Building the Kantorovich potential of four atoms on 13 sites of a triangular lattice

A finite lattice model has four atoms, at most one per site. Along two unit vectors at 60°, the sites are A (3,0), B (4,0), C (5,0), D (3,1), E (4,1), F (5,1), G (2,2), H (3,2), J (4,2), K (0,3), L (1,3), M (2,3), P (4,3):

     A B C
      D E F
     G H J
  K L M   P

The soft-core pair energy 200/(1 + r⁶/64) is rounded to w = 197, 141, 100, 31, 16, 7, 6, 3, 2 at squared distances r² = 1, 3, 4, 7, 9, 12, 13, 16, 19. The mean occupations are ρ = A 0.2, B 0.35, C 0.35, D 0.35, E 0.95, F 0.35, G 0.2, H 0.35, J 0.35, K 0.1, L 0.15, M 0.15, P 0.15. A plan is a mixture of configurations (lists of occupied sites) with these means, and V is the least mean repulsion of any plan. No quantum state with these occupations has less.

The pair energies are
    B   C   D   E   F   G   H   J   K   L   M   P
A 197 100 197 141  31 141 100  31  16  31  31   6
B     197 197 197 141 100 141 100   6  16  31  16
C         141 197 197  31 100 141   2   6  16  31
D             197 100 197 197 141  31 100 141  31
E                 197 141 197 197   7  31 100 100
F                      31 141 197   2   7  31 141
G                         197 100 141 197 197  31
H                             197  31 141 197 141
J                                   6  31 141 197
K                                     197 100   3
L                                         197  16
M                                             100

Given any potential u on the sites, call a configuration's repulsion minus its sum of u its net energy. If c is the lowest of the 715 net energies, averaging gives V ≥ c + Σ u_i ρ_i. Start from the Hartree potential Σ_{j≠i} w_ij ρ_j, rounded: u = A 404, B 528, C 493, D 581, E 505, F 498, G 470, H 593, J 541, K 110, L 232, M 390, P 315. The lowest is BCGP, with c = 406 − 528 − 493 − 470 − 315 = −1400, so V ≥ −1400 + 1938 = 538.

If every lowest configuration has at most k atoms in a set S, but ρ(S) > k, raising u on S by δ gains δ(ρ(S) − k), until a fuller configuration ties. Each step scans many sets for an S with a large gain. It lists the configurations that are lowest, then one that ties with them soonest and its present net energy.
1. S = E has ρ = 0.95 but gets none from BCGP. AEFM has 1 there, at 531 − 404 − 505 − 498 − 390 = −1266, so δ = 134. Now u = (404, 528, 493, 581, 639, 498, 470, 593, 541, 110, 232, 390, 315), c = −1400, V ≥ 665.3.
2. S = DEH has ρ = 1.65 but gets at most 1 from AEFM, BCGP. DEFM has 2 there, at 766 − 581 − 639 − 498 − 390 = −1342, so δ = 58. Now u = (404, 528, 493, 639, 697, 498, 470, 651, 541, 110, 232, 390, 315), c = −1458, V ≥ 703.
3. S = BCFJK has ρ = 1.5 but gets 1 from AEFM, DEFM. BEJL has 2 there, at 572 − 528 − 697 − 541 − 232 = −1426, so δ = 32. Now u = (404, 560, 525, 639, 697, 530, 470, 651, 573, 142, 232, 390, 315), c = −1490, V ≥ 719.
4. S = ABCDEFGJK has ρ = 3.2 but gets 3 from AEFM, BEJL, DEFM. DEFK has 4 there, at 534 − 639 − 697 − 530 − 142 = −1474, so δ = 16. Now u = (420, 576, 541, 655, 713, 546, 486, 651, 589, 158, 232, 390, 315), c = −1538, V ≥ 722.2.
5. S = ABEGHKP has ρ = 2.3 but gets at most 2 from AEFM, BEJL, DEFK, DEFM. BEGJ has 3 there, at 835 − 576 − 713 − 486 − 589 = −1529, so δ = 9. Now u = (429, 585, 541, 655, 722, 546, 495, 660, 589, 167, 232, 390, 324), c = −1556, V ≥ 724.9.
6. S = ABCDE has ρ = 2.2 but gets 2 from AEFM, BEGJ, BEJL, CEHK, DEFK. CDEH has 3 there, at 1029 − 541 − 655 − 722 − 660 = −1549, so δ = 7. Now u = (436, 592, 548, 662, 729, 546, 495, 660, 589, 167, 232, 390, 324), c = −1570, V ≥ 726.3.
7. S = CFJP has ρ = 1.2 but gets 1 from AEFM, BEGJ, BEJL, CDEH, CEHK, DEFK. CDGP has 2 there, at 462 − 548 − 662 − 495 − 324 = −1567, so δ = 3. Now u = (436, 592, 551, 662, 729, 549, 495, 660, 592, 167, 232, 390, 327), c = −1573, V ≥ 726.9.
8. S = BCF has ρ = 1.05 but gets 1 from AEFM, BEGJ, BEJL, CDEH, CDGP, CEHK, DEFK. BEFM has 2 there, at 697 − 592 − 729 − 549 − 390 = −1563, so δ = 10. Now u = (436, 602, 561, 662, 729, 559, 495, 660, 592, 167, 232, 390, 327), c = −1583, V ≥ 727.4.
9. S = FHJP has ρ = 1.2 but gets 1 from AEFM, BEFM, BEGJ, BEJL, CDEH, CDGP, CEHK, DEFK. DEFH has 2 there, at 1029 − 662 − 729 − 559 − 660 = −1581, so δ = 2. Now u = (436, 602, 561, 662, 729, 561, 495, 662, 594, 167, 232, 390, 329), c = −1585, V ≥ 727.8.
10. S = CEFJP has ρ = 2.15 but gets 2 from AEFM, BEFM, BEGJ, BEJL, CDEH, CDGP, CEHK, DEFH, DEFK. CDEP has 3 there, at 697 − 561 − 662 − 729 − 329 = −1584, so δ = 1. Now u = (436, 602, 562, 662, 730, 562, 495, 662, 595, 167, 232, 390, 330), c = −1587, V ≥ 727.95.
11. S = CFJ has ρ = 1.05 but gets 1 from AEFM, BEFM, BEGJ, BEJL, CDEH, CDEP, CDGP, CEHK, DEFH, DEFK. ACHJ has 2 there, at 669 − 436 − 562 − 662 − 595 = −1586, so δ = 1. Now u = (436, 602, 563, 662, 730, 563, 495, 662, 596, 167, 232, 390, 330), c = −1588, V ≥ 728.
12. S = ABCEFGHLP has ρ = 3.05 but gets at most 3 from ACHJ, AEFM, BEFM, BEGJ, BEJL, CDEH, CDEP, CDGP, CEHK, DEFH, DEFK. CEGH has 4 there, at 863 − 563 − 730 − 495 − 662 = −1587, so δ = 1. Now u = (437, 603, 564, 662, 731, 564, 496, 663, 596, 167, 233, 390, 331), c = −1591, V ≥ 728.05.

No set is short now, yet the lowest configurations still can't be mixed into ρ. Maximizing over all potentials at once, a linear program, gives u = (440, 606, 565, 662, 731, 565, 496, 662, 593, 167, 233, 386, 330), c = −1591 and V ≥ 728.25. Its lowest configurations do yield a plan, which attains that bound:
probability | configuration | repulsion | sum of u
0.15 | BEGJ | 197 + 100 + 100 + 141 + 197 + 100 = 835 | 2426
0.15 | BEJL | 197 + 100 + 16 + 197 + 31 + 31 = 572 | 2163
0.15 | CDEP | 141 + 197 + 31 + 197 + 31 + 100 = 697 | 2288
0.1 | AEFM | 141 + 31 + 31 + 197 + 100 + 31 = 531 | 2122
0.1 | CEHK | 197 + 100 + 2 + 197 + 7 + 31 = 534 | 2125
0.1 | DEFH | 197 + 100 + 197 + 197 + 197 + 141 = 1029 | 2620
0.05 | ACHJ | 100 + 100 + 31 + 100 + 141 + 197 = 669 | 2260
0.05 | AEFH | 141 + 31 + 100 + 197 + 197 + 141 = 807 | 2398
0.05 | BEFM | 197 + 141 + 31 + 197 + 100 + 31 = 697 | 2288
0.05 | CDEH | 141 + 197 + 100 + 197 + 197 + 197 = 1029 | 2620
0.05 | DEFG | 197 + 100 + 197 + 197 + 141 + 31 = 863 | 2454
Hence V = 0.15·835 + 0.15·572 + 0.15·697 + 0.1·531 + 0.1·534 + 0.1·1029 + 0.05·669 + 0.05·807 + 0.05·697 + 0.05·1029 + 0.05·863 = 728.25, which is 241.08 below the mean field, Σ_{i<j} w_ij ρ_i ρ_j ≈ 969.33. Relative to that 241.08, the gap was 79% initially, 3.8% after step 3, 0.81% after step 6, 0.19% after step 9 and 0.083% after step 12.

A state with this density exceeds V by its mean net energy above c. The next configurations are BEHK (4 above), BEJK (7 above), BDFH (13 above), BDFM (13 above), BEGP (13 above) and BFGH (13 above), which ties with four others. So any state with this density, quantum or classical, whose repulsion is at most 728.65 has at least 90% of its probability on the 22 lowest ones.